Proving Temple's hypothesis for ¹Σ⁺, ³Σ⁺ and ³Π in Li₂He⁶⁺ (line with spacings R and 3R/2, R = 1 bohr)

Two electrons move in the continuum around fixed nuclei: He, Li(1) and Li(2) lie on a line in that order, with spacings R and 3R/2, where R = 1. In atomic units Ĥ = h₁ + h₂ + 1/r₁₂, with h = −∇²/2 − 2/r_He − 3/r_Li(1) − 3/r_Li(2). Energies omit the nuclear repulsion, 6/1 + 9/1.5 + 6/2.5 = 14.4. The point group is C∞v, of whose rotations about the z axis only multiples of 45° are used to sort the states. In each of the sectors ¹Σ⁺ (totally symmetric), ³Σ⁺ and ³Π (transforming like x), the levels are E₀ ≤ E₁ ≤ …, with each multiplet counted once. How much repulsion must a bound on E₁ keep for Temple's inequality to bound E₀?

Bounds are rounded outwards (lower ones and ρ down, upper ones up). Gaps and widths come from the printed numbers, and the gaps are rounded up.

For a normalized ψ of K symmetrized correlated Gaussians, λ = ⟨Ĥ⟩ is an upper bound and r = (Ĥ − λ)ψ is the residual. If λ < ρ ≤ E₁, then (Ĥ − E₀)(Ĥ − ρ) ≥ 0, which gives Temple's E₀ ≥ λ − ‖r‖²/(ρ − λ). Even with half its kinetic energy, h is certified to stay above −14.4. So with T the electrons' kinetic energy and any s > 0, Ĥ + c ≥ (T + s)/2 for c = 28.8 + s/2. Dividing the product by Ĥ + c discounts the residual's short wavelengths, and gives the weighted bound E₀ ≥ λ − μ(ρ + c)/(ρ − λ) for a certified μ ≥ 2⟨r|(T + s)⁻¹|r⟩. Both norms are rounded up far enough to cover the rounding of λ.

The states of h below −1.67 are counted by the eigenvalues above 1 of its Birman–Schwinger kernel. Expanding that in 1950 Sturmians, with a bound on the rest, shows that eigenvalue number 26 is at most 0.975, so there are only 25: 9×σ + 5×π + 2×δ + φ. Gaussian orbitals |i⟩ approximate those, and 2×σ + 2×π more, marked °, allow for correlation. Bounds on their residuals prove h ≥ Σ eᵢ|i⟩⟨i| − 1.67(1 − P), where P projects on all 31. These are the main ones used below, with their radius about the centre of charge, their mean inverse distance from each kind of centre (which shows where they sit) and their e:

orbital | √⟨r²⟩ | ⟨1/r_He⟩ | ⟨1/r_Li(1)⟩ | ⟨1/r_Li(2)⟩ | e
1σ | 0.702 | 1.07 | 2.88 | 0.72 | −8.579
2σ | 1.25 | 0.49 | 0.81 | 2.88 | −7.295
3σ | 1.36 | 2.11 | 1.23 | 0.57 | −5.469
1π | 1.28 | 0.71 | 1.00 | 0.66 | −4.236
4σ | 1.5 | 0.61 | 1.09 | 0.89 | −3.713
2π | 1.7 | 0.62 | 0.68 | 0.78 | −3.249
5σ | 2.0 | 0.54 | 0.64 | 0.83 | −3.092
7σ | 2.6 | 0.74 | 0.61 | 0.39 | −2.474
3π | 2.4 | 0.53 | 0.61 | 0.46 | −2.390
5π | 3.2 | 0.38 | 0.41 | 0.44 | −1.835
11σ° | 1.7 | 0.93 | 2.58 | 0.94 | −0.788
7π° | 2.2 | 0.52 | 0.73 | 1.14 | −0.665

Without repulsion a configuration has its bare energy, the sum of its e. A state with an electron outside P is only known to lie above −8.579 − 1.67 = −10.249, a ceiling on every bound from these orbitals. Bazley's projection restores part of the repulsion: by Cauchy–Schwarz, 1/r₁₂ is at least the operator that is (Q r₁₂ Q)⁻¹ on a set Q of configurations and 0 elsewhere, so that replacement lowers every level. A bound is set either by an eigenvalue of the matrix inside Q or by something left outside. Q starts from the lowest two configurations. Each later step adds the lowest one outside if that holds the bound down, and otherwise the one that gains most at that step. The first few give a certificate: with their bare energies D on a diagonal and a rounded matrix M ≥ Q r₁₂ Q, completing squares in D + M⁻¹ − x leaves as many negative ones as there are eigenvalues below x. That is done with the exact M⁻¹ and shown rounded, without terms under 0.0005, and rounding M and x can leave it a little below the table's row for the same configurations. The conclusions use each table's last row, and not these short certificates. Each table also shows how far below λ the two bounds on E₀ fall with that ρ, rounded up.

¹Σ⁺ has 11·12/2 (σ⊗σ) + 7·8/2 (π⊗π) + 2·3/2 (δ⊗δ) + 1·2/2 (φ⊗φ) = 98 configurations. With K = 256 (49 s), λ = −15.637102, ‖r‖² = 0.779, s = 5, c = 31.3 and μ = 1.93×10⁻⁵.

added to Q | its bare energy | ρ set by | ρ | ρ − λ | Temple gap | weighted gap
nothing |  | 1σ 2σ | −15.874 | −0.236898 | no bound | no bound
(1σ)² | −8.579 − 8.579 = −17.158 | 1σ 2σ | −15.874 | −0.236898 | no bound | no bound
1σ 2σ | −8.579 − 7.295 = −15.874 | Q's matrix | −15.116 | 0.521102 | 1.50 | 0.000600
1σ 4σ | −8.579 − 3.713 = −12.292 | Q's matrix | −15.089 | 0.548102 | 1.43 | 0.000571
1σ 5σ | −8.579 − 3.092 = −11.671 | Q's matrix | −15.076 | 0.561102 | 1.39 | 0.000559
(2σ)² | −7.295 − 7.295 = −14.590 | Q's matrix | −15.067 | 0.570102 | 1.37 | 0.000550
1σ 11σ° | −8.579 − 0.788 = −9.367 | Q's matrix | −15.062 | 0.575102 | 1.36 | 0.000545
all 98 |  | Q's matrix | −15.011 | 0.626102 | 1.25 | 0.000503

In this order it takes two configurations to lift ρ above λ. For the first three, with x = −15.09:

rows of M | rows of M⁻¹, to four decimals | diagonal of D + M⁻¹ − x
0.786  −0.209  −0.167 | 1.3676  0.2163  0.1780 | −0.7004
−0.209  1.466  −0.176 | 0.2163  0.7261  0.1095 | −0.0579
−0.167  −0.176  1.497 | 0.1780  0.1095  0.7007 | 3.4987

The quadratic form is about 3.499(v₃ + 0.051v₁ + 0.031v₂)² − 0.709(v₁ − 0.297v₂)² + 0.0013v₂². Outside Q nothing is below (2σ)² at −14.590, so E₁ ≥ −15.09, against the table's −15.089.

³Σ⁺ has 11·10/2 (σ⊗σ) + 7·6/2 (π⊗π) + 2·1/2 (δ⊗δ) = 77 configurations. With K = 256 (47 s), λ = −15.2025085, ‖r‖² = 0.503, s = 5, c = 31.3 and μ = 6.50×10⁻⁶.

added to Q | its bare energy | ρ set by | ρ | ρ − λ | Temple gap | weighted gap
nothing |  | 1σ 3σ | −14.048 | 1.1545085 | 0.436 | 0.0000972
1σ 2σ | −8.579 − 7.295 = −15.874 | 1σ 3σ | −14.048 | 1.1545085 | 0.436 | 0.0000972
1σ 3σ | −8.579 − 5.469 = −14.048 | Q's matrix | −13.272 | 1.9305085 | 0.261 | 0.0000608
1σ 7σ | −8.579 − 2.474 = −11.053 | Q's matrix | −13.260 | 1.9425085 | 0.259 | 0.0000604
3σ 4σ | −5.469 − 3.713 = −9.182 | Q's matrix | −13.251 | 1.9515085 | 0.258 | 0.0000602
2σ 3σ | −7.295 − 5.469 = −12.764 | Q's matrix | −13.245 | 1.9575085 | 0.257 | 0.0000600
1σ 11σ° | −8.579 − 0.788 = −9.367 | Q's matrix | −13.241 | 1.9615085 | 0.257 | 0.0000599
all 77 |  | Q's matrix | −13.223 | 1.9795085 | 0.255 | 0.0000594

Dropping the repulsion already gives ρ > λ. For the first three, with x = −13.26:

rows of M | rows of M⁻¹, to four decimals | diagonal of D + M⁻¹ − x
1.640  −0.033  0.035 | 0.6102  0.0142  −0.0077 | −2.0038
−0.033  1.289  −0.238 | 0.0142  0.7909  0.0800 | 0.0029
0.035  −0.238  2.347 | −0.0077  0.0800  0.4343 | 2.6413

The quadratic form is about 2.641(v₃ − 0.003v₁ + 0.030v₂)² − 2.004(v₁ − 0.007v₂)² + 0.0006v₂². Outside Q nothing is below 2σ 3σ at −12.764, so E₁ ≥ −13.26.

³Π has 11·7 (σ⊗π) + 7·2 (π⊗δ) + 2·1 (δ⊗φ) = 93 configurations. With K = 256 (78 s), λ = −12.00200, ‖r‖² = 0.416, s = 5, c = 31.3 and μ = 7.26×10⁻⁵. This ψ also reaches ³Φ, which Bazley's bound puts above −10.249.

added to Q | its bare energy | ρ set by | ρ | ρ − λ | Temple gap | weighted gap
nothing |  | 1σ 2π | −11.828 | 0.17400 | 2.40 | 0.00813
1σ 1π | −8.579 − 4.236 = −12.815 | 1σ 2π | −11.828 | 0.17400 | 2.40 | 0.00813
1σ 2π | −8.579 − 3.249 = −11.828 | 2σ 1π | −11.531 | 0.47100 | 0.884 | 0.00305
2σ 1π | −7.295 − 4.236 = −11.531 | Q's matrix | −11.259 | 0.74300 | 0.560 | 0.00196
1σ 5π | −8.579 − 1.835 = −10.414 | Q's matrix | −11.245 | 0.75700 | 0.550 | 0.00193
1σ 7π° | −8.579 − 0.665 = −9.244 | Q's matrix | −11.236 | 0.76600 | 0.544 | 0.00191
3σ 2π | −5.469 − 3.249 = −8.718 | Q's matrix | −11.234 | 0.76800 | 0.542 | 0.00190
all 93 |  | Q's matrix | −11.220 | 0.78200 | 0.532 | 0.00187

Dropping the repulsion already gives ρ > λ. For the first three, with x = −11.259:

rows of M | rows of M⁻¹, to four decimals | diagonal of D + M⁻¹ − x
1.391  −0.146  −0.082 | 0.7276  0.0616  0.0370 | −0.8284
−0.146  1.778  −0.090 | 0.0616  0.5691  0.0319 | 0.0001
−0.082  −0.090  1.763 | 0.0370  0.0319  0.5706 | 0.2986

The quadratic form is about −0.828(v₁ − 0.074v₂ − 0.045v₃)² + 0.300(v₃ + 0.115v₂)² + 0.0007v₂². Outside Q nothing is below 1σ 3π at −10.969, so E₁ ≥ −11.259.

Below, E₀ is enclosed by λ and the smallest gap. Separate Ritz calculations bound E₁ from above. The width of E₀'s enclosure is given relative to the ionization energy (the ion's ground energy, from a separate trial function, less this level's upper bound: −8.573 + 15.637 = 7.064 for ¹Σ⁺, −8.573 + 15.202 = 6.629 for ³Σ⁺, −8.573 + 12.002 = 3.429 for ³Π).

sector | leading configurations of E₀ → E₁ (uncertified) | E₀ | width | E₁ | E₁ − E₀
¹Σ⁺ | (1σ)² (79%) → 1σ 2σ (78%) | [−15.637605, −15.637102] | 0.0071% | [−15.011, −14.910] | [0.626, 0.728]
³Σ⁺ | 1σ 2σ (over 99%) → 1σ 3σ (98%) | [−15.2025679, −15.2025085] | 0.00090% | [−13.223, −13.165] | [1.979, 2.038]
³Π | 1σ 1π (97%) → 1σ 2π (95%) | [−12.00387, −12.00200] | 0.055% | [−11.22, −11.187] | [0.782, 0.817]

The second Ritz value of ψ's Gaussians, −13.162 in ³Σ⁺ and −11.173 in ³Π, is above E₁ and would be a false ρ. The lowest triplet is ³Σ⁺, as the same methods give ³Π ≥ −12.00387, ³Δ ≥ −10.666 and at least −10.249 in every other sector.